Squares of spin sums for a Heisenberg magnet on a graph of seven sites and eleven bonds

Site i has spin sᵢ and spin vector Sᵢ (ħ = 1). Enclose the lowest eigenvalue E₀ of
  (a) H = 4S₁·S₂ + 4S₁·S₃ + S₂·S₃ + 3S₂·S₄ + S₂·S₅ + S₃·S₅ + S₃·S₆ + 4S₄·S₅ + 4S₄·S₇ + 3S₅·S₆ + 4S₅·S₇, with all spins 2
  (b) H = 2S₁·S₂ + 2S₁·S₃ + S₂·S₃ + S₂·S₄ + S₂·S₅ + 2S₃·S₅ + S₃·S₆ + S₄·S₅ + 2S₄·S₇ + S₅·S₆ + 2S₅·S₇, with all spins 5/2

Bounds are rounded outwards (lower ones down, upper ones up). Percentages come from the rounded numbers as printed, and those for product states are rounded up.

(a) Each Sᵢ² is a number, so any diagonal may be added to the matrix of couplings. The diagonal (8, 6, 10/3, 6, 19/3, 3, 16/3) makes it positive semidefinite:
  2H + 8S₁² + 6S₂² + (10/3)S₃² + 6S₄² + (19/3)S₅² + 3S₆² + (16/3)S₇² = 2(2S₁ + S₂ + S₃)² + (1/3)(S₃ + 3S₅ + 3S₆)² + (−S₂ + S₃)² + (1/3)(3S₂ + 3S₄ + S₅)² + (1/3)(3S₄ + 3S₅ + 4S₇)².
So E₀ ≥ −[8·6 + 6·6 + (10/3)·6 + 6·6 + (19/3)·6 + 3·6 + (16/3)·6]/2 = −114. Not every square can vanish:
  (2S₁ + S₂ + S₃)² ≥ 4. With A = S₁ and B = S₂ + S₃ it equals 2(A + B)² + 2A² − B², which is least when A + B, A and B have the spins 1, 2 and 3.
  (S₃ + 3S₅ + 3S₆)² ≥ 6. With A = S₃ and B = S₅ + S₆ it equals 3(A + B)² − 2A² + 6B², which is least when the spins are 2, 2 and 0.
  (−S₂ + S₃)² ≥ 4. With A = S₂ and B = S₃ it equals −(A + B)² + 2A² + 2B², which is least when the spins are 4, 2 and 2.
  (3S₂ + 3S₄ + S₅)² ≥ 6. With A = S₂ + S₄ and B = S₅ it equals 3(A + B)² + 6A² − 2B², which is least when the spins are 2, 0 and 2.
  (3S₄ + 3S₅ + 4S₇)² ≥ 6. With A = S₄ + S₅ and B = S₇ it equals 12(A + B)² − 3A² + 4B², which is least when the spins are 0, 2 and 2.
This adds [2·4 + (1/3)·6 + 4 + (1/3)·6 + (1/3)·6]/2, and E₀ ≥ −105.

For an upper bound, take coherent spins in a plane, with sites 1 to 7 at 0°, 180°, 180°, 330°, 90°, 300°, 210°. Each bond gives its coupling times sᵢsⱼ times a cosine. Leaving out any zeros, ⟨H⟩ = 16·(−1) + 16·(−1) + 4 + 12·(−√3/2) + 4·(−1/2) + 16·(−1/2) + 16·(−1/2) + 12·(−√3/2) + 16·(−1/2) = −54 − 12√3 ≤ −74.7846. For classical vectors of lengths sᵢ the same identity gives H ≥ −76, so no product state is more than 1.7% deeper.

To do better, take the state with
  S₁ + S₄ (spin 4) and S₂ + S₃ (spin 4) coupled to spin 0, with scalar product −20
  S₆ + S₇ (spin 4) and S₅ coupled to spin 2 up, with scalar product −10 and ⟨S₅ᶻ⟩ = −4/3, ⟨S₆ᶻ⟩ = ⟨S₇ᶻ⟩ = 5/3
In a group of sites at its largest spin p, Sᵢ acts as sᵢ/p times the group's spin, and an inner bond gives sᵢsⱼ. The moments follow from a rule: if spins p and q are coupled to total spin S with Sᶻ = S, the first has the mean z component [S(S+1) + p(p+1) − q(q+1)]/(2S + 2). A bond between separate factors of the state gives ⟨Sᵢᶻ⟩⟨Sⱼᶻ⟩. This gives ⟨H⟩ = 4·(−5) + 4·(−5) + 4 + 3·(−5) + 3·(−5) + 4·(−5) = −86.

Hence −105 ≤ E₀ ≤ −86, a gap of 22% of the trial energy's depth below the spectrum's mean (at 0).

(b) The diagonal (4, 3, 3, 2, 4, 1/2, 4) makes the couplings positive semidefinite:
  2H + 4S₁² + 3S₂² + 3S₃² + 2S₄² + 4S₅² + (1/2)S₆² + 4S₇² = (1/2)(2S₃ + 2S₅ + S₆)² + (2S₁ + S₂ + S₃)² + (1/2)(2S₂ + S₄ + S₅)² + (S₄ + S₅ + 2S₇)² + (1/2)(S₄ − S₅)².
So E₀ ≥ −[4·(35/4) + 3·(35/4) + 3·(35/4) + 2·(35/4) + 4·(35/4) + (1/2)·(35/4) + 4·(35/4)]/2 = −1435/16 = −89.6875. Also
  (2S₃ + 2S₅ + S₆)² ≥ 11/4. With A = S₃ + S₅ and B = S₆ it equals 2(A + B)² + 2A² − B², which is least when the spins are 3/2, 1 and 5/2.
  (2S₁ + S₂ + S₃)² ≥ 5. With A = S₁ and B = S₂ + S₃ it equals 2(A + B)² + 2A² − B², which is least when the spins are 3/2, 5/2 and 4.
  (2S₂ + S₄ + S₅)² ≥ 5. With A = S₂ and B = S₄ + S₅ it equals 2(A + B)² + 2A² − B², which is least when the spins are 3/2, 5/2 and 4.
  (S₄ + S₅ + 2S₇)² ≥ 5. With A = S₄ + S₅ and B = S₇ it equals 2(A + B)² − A² + 2B², which is least when the spins are 3/2, 4 and 5/2.
  (S₄ − S₅)² ≥ 5. With A = S₄ and B = S₅ it equals −(A + B)² + 2A² + 2B², which is least when the spins are 5, 5/2 and 5/2.
This adds [(1/2)·(11/4) + 5 + (1/2)·5 + 5 + (1/2)·5]/2, and E₀ ≥ −163/2 = −81.5.

For an upper bound, take coherent spins in a plane, with sites 1 to 7 at 0°, 180°, 150°, 0°, 0°, 240°, 180°. Then ⟨H⟩ = (25/2)·(−1) + (25/2)·(−√3/2) + (25/4)·(√3/2) + (25/4)·(−1) + (25/4)·(−1) + (25/2)·(−√3/2) + 25/4 + (25/2)·(−1) + (25/4)·(−1/2) + (25/2)·(−1) = −375/8 − 75√3/8 ≤ −63.1129. For classical vectors the same identity gives H ≥ −1025/16, so no product state is more than 1.6% deeper.

To do better, take the state with
  S₂ + S₃ + S₇ (spin 15/2) and S₁ + S₅ (spin 5) coupled to spin 5/2 up, with scalar product −85/2 and ⟨S₁ᶻ⟩ = ⟨S₅ᶻ⟩ = −25/14, ⟨S₂ᶻ⟩ = ⟨S₃ᶻ⟩ = ⟨S₇ᶻ⟩ = 85/42
  S₄ᶻ = S₆ᶻ = −5/2
This gives ⟨H⟩ = 2·(−85/12) + 2·(−85/12) + 25/4 + (85/42)·(−5/2) − 85/12 + 2·(−85/12) + (85/42)·(−5/2) + (−5/2)·(−25/14) + 2·(−5/2)·(85/42) + (−25/14)·(−5/2) + 2·(−85/12) = −1445/21 ≤ −68.8095.

Hence −81.5 ≤ E₀ ≤ −68.8095, a gap of 18% of the trial energy's depth below the spectrum's mean (at 0).